Free energy of the lattice gas on the bilayer trellis lattice with two types of bond

The infinite bilayer trellis lattice has sites A, B, C and D in each cell (x,y). With a bare letter meaning cell 0, the bonds of type 1 are the translates of A–A(1,0), A–C, A–C(−1,0), A–C(0,−1), B–B(1,0), B–D, B–D(−1,0), B–D(0,−1), C–C(1,0) and D–D(1,0); those of type 2 are the translates of A–B and C–D. Each site holds n = 0 or 1 particles. The Boltzmann weight has a factor (1/2)^(nᵢnⱼ) for each bond of type 1, 3^(nᵢnⱼ) for each bond of type 2 and (1/4)^nᵢ for each site. Z sums these weights on a box of N sites with free boundaries. Bound p = lim (ln Z)/N, which is −βf per site.

Bounds are rounded outwards (lower ones down, upper ones up). Gaps and percentages come from the printed numbers.

Give the states 0, 1 independent probabilities (6/7, 1/7) on every site. By Gibbs–Bogoliubov, p is at least any state's entropy plus its mean log weight, here 0.4101 + (5/98) ln(1/2) + (1/98) ln 3 + (1/7) ln(1/4), so p ≥ 0.1879.

Order the sites by y, then x, then letter, and write the weight as a product of one factor W per site, which depends on that site and on a few earlier ones, its shield. Summing over the last site turns its W into a number R(shield), and so on backwards, so each site multiplies Z by between min R and max R. Moving a positive factor from some sites in one W to their translates in another leaves p unchanged, and can make R more even. Each site is numbered 0, and its shield 1, 2, … is the first k of its list, but always includes those before the semicolon, with which it interacts.
A: C(−1,0), A(−1,0), C(0,−1); D(−1,0), B(−1,0), D(0,−1), C(1,−1), D(1,−1), C(2,−1)
B: A, D(−1,0), B(−1,0), D(0,−1); D(1,−1), C(−1,0), C(1,−1), D(2,−1), C(2,−1)
C: A, C(−1,0); B, D(−1,0), C(1,−1), D(1,−1), C(2,−1), D(2,−1), C(3,−1)
D: C, B, D(−1,0); D(1,−1), D(2,−1), A, C(1,−1), C(2,−1), D(3,−1)

With nothing moved, only the sites that interact with site 0 matter.
A: W = (1/2)^(n₀n₁ + n₀n₂ + n₀n₃) · (1/4)^n₀, so R(000) = 1 + 1/4 = 5/4, R(001) = R(010) = R(100) = 1 + 1/8 = 9/8, R(011) = R(101) = R(110) = 1 + 1/16 = 17/16, R(111) = 1 + 1/32 = 33/32.
B: W = (1/2)^(n₀n₂ + n₀n₃ + n₀n₄) · 3^(n₀n₁) · (1/4)^n₀, so R(0000) = 5/4, R(0001) = R(0010) = R(0100) = 9/8, R(0011) = R(0101) = R(0110) = 17/16, R(0111) = 1 + 1/32 = 33/32, R(1000) = 1 + 3/4 = 7/4, R(1001) = R(1010) = R(1100) = 11/8, R(1011) = R(1101) = R(1110) = 19/16, R(1111) = 35/32.
C: W = (1/2)^(n₀n₁ + n₀n₂) · (1/4)^n₀, so R(00) = 1 + 1/4 = 5/4, R(01) = R(10) = 1 + 1/8 = 9/8, R(11) = 1 + 1/16 = 17/16.
D: W = (1/2)^(n₀n₂ + n₀n₃) · 3^(n₀n₁) · (1/4)^n₀, so R(000) = 1 + 1/4 = 5/4, R(001) = R(010) = 1 + 1/8 = 9/8, R(011) = 1 + 1/16 = 17/16, R(100) = 1 + 3/4 = 7/4, R(101) = R(110) = 1 + 3/8 = 11/8, R(111) = 1 + 3/16 = 19/16.
Hence 33/32 × 33/32 × 17/16 × 17/16 ≤ e^(4p) ≤ 5/4 × 7/4 × 5/4 × 7/4, and 0.045 ≤ p ≤ 0.392.

At k = 2, move factors from 1 of B to 0 of A; 3 of B to 0 of B; 2 of B to 0 of D; 1 of C to 0 of A; 2 of C to 0 of C; 2 of D to 0 of B; 1 of D to 0 of C and 3 of D to 0 of D.
A: W = (1/2)^(n₀n₁ + n₀n₂ + n₀n₃) · (1/4)^n₀ · (7/6)^n₀ · (10/11)^n₀, so R(000) = 1 + 0.265 = 1.265, R(001) = R(010) = R(100) = 1 + 0.133 = 1.133, R(011) = R(101) = R(110) = 1 + 0.066 = 1.066, R(111) = 1 + 0.033 = 1.033.
B: W = (1/2)^(n₀n₂ + n₀n₃ + n₀n₄) · 3^(n₀n₁) · (1/4)^n₀ · (6/7)^n₁ · (7/8)^(n₀ − n₃) · (9/8)^(−n₀ + n₂), so R(0000) = 43/36, R(0001) = 1 + 7/72 = 79/72, R(0010) = 79/63, R(0011) = 151/126, R(0100) = 79/64, R(0101) = 151/128, R(0110) = 151/112, R(0111) = 295/224, R(1000) = 6/7 + 1/2 = 19/14, R(1001) = 31/28, R(1010) = 62/49, R(1011) = 55/49, R(1100) = 279/224, R(1101) = 495/448, R(1110) = 495/392, R(1111) = 927/784.
C: W = (1/2)^(n₀n₁ + n₀n₂) · (1/4)^n₀ · (11/10)^(−n₀ + n₁ + n₂) · (6/5)^n₀, so R(00) = 1 + 3/11 = 14/11, R(01) = R(10) = 11/10 + 3/20 = 5/4, R(11) = 121/100 + 33/400 = 517/400.
D: W = (1/2)^(n₀n₂ + n₀n₃) · 3^(n₀n₁) · (1/4)^n₀ · (8/9)^(2n₀ − n₂ − n₃) · (5/6)^n₁, so R(000) = 1 + 16/81 = 97/81, R(001) = R(010) = 9/8 + 1/9 = 89/72, R(011) = 81/64 + 1/16 = 85/64, R(100) = 5/6 + 40/81 = 215/162, R(101) = R(110) = 15/16 + 5/18 = 175/144, R(111) = 135/128 + 5/32 = 155/128.
Hence, rounding outwards, 1.033 × 79/72 × 5/4 × 97/81 ≤ e^(4p) ≤ 1.266 × 19/14 × 517/400 × 85/64, and 0.132 ≤ p ≤ 0.271.

Next, arbitrary moved factors are optimized for each side separately, the lower one by a local search. The upper bound is then the Markov entropy decomposition, which replaces the entropy per site by that of a site given its shield. Gaps are relative to Δ = p + 0.2959, the gain over uniformly random states, which is 0.499 at the midpoint of the best bounds.
k | shield states | p ≥ | p ≤ | gap/Δ | time
2 | 36 | 0.194 | 0.211 | 3.4% | 0.2 s
3 | 40 | 0.194 | 0.210 | 3.2% | 0.3 s
4 | 64 | 0.197 | 0.209 | 2.4% | 0.3 s
5 | 128 | 0.1990 | 0.2068 | 1.6% | 0.4 s
6 | 256 | 0.2027 | 0.2052 | 0.50% | 0.5 s
7 | 512 | 0.20315 | 0.20402 | 0.17% | 0.9 s
8 | 1,024 | 0.20330 | 0.20356 | 0.052% | 3 s
9 | 2,048 | 0.20340 | 0.20352 | 0.024% | 14 s

The Bethe approximation, 0.20369, lies 0.034% of Δ above the best upper bound. At k = 7, the upper bound is 0.392 with nothing moved, 0.2198 with one-site factors, 0.20464 with pairs, 0.20403 with triples and 0.20402 with four-site factors, as with all factors.

The local distribution that attains the k = 9 upper bound has, uncertified, ⟨nᵢnⱼ⟩ = 0.017 on type 1, ⟨nᵢnⱼ⟩ = 0.054 on type 2 and ⟨nᵢ⟩ = 0.166, against 0.020, 0.020 and 0.143 in the product state. With the weight (1/4)^(nᵢ) changed to w^(nᵢ), w = 25/102 gives p ≤ 0.20026 and w = 51/200 gives p ≤ 0.20682. As p is convex in ln w, with slope ⟨nᵢ⟩, chords to p ≥ 0.20340 prove 0.158 ≤ ⟨nᵢ⟩ ≤ 0.173, averaged over sites.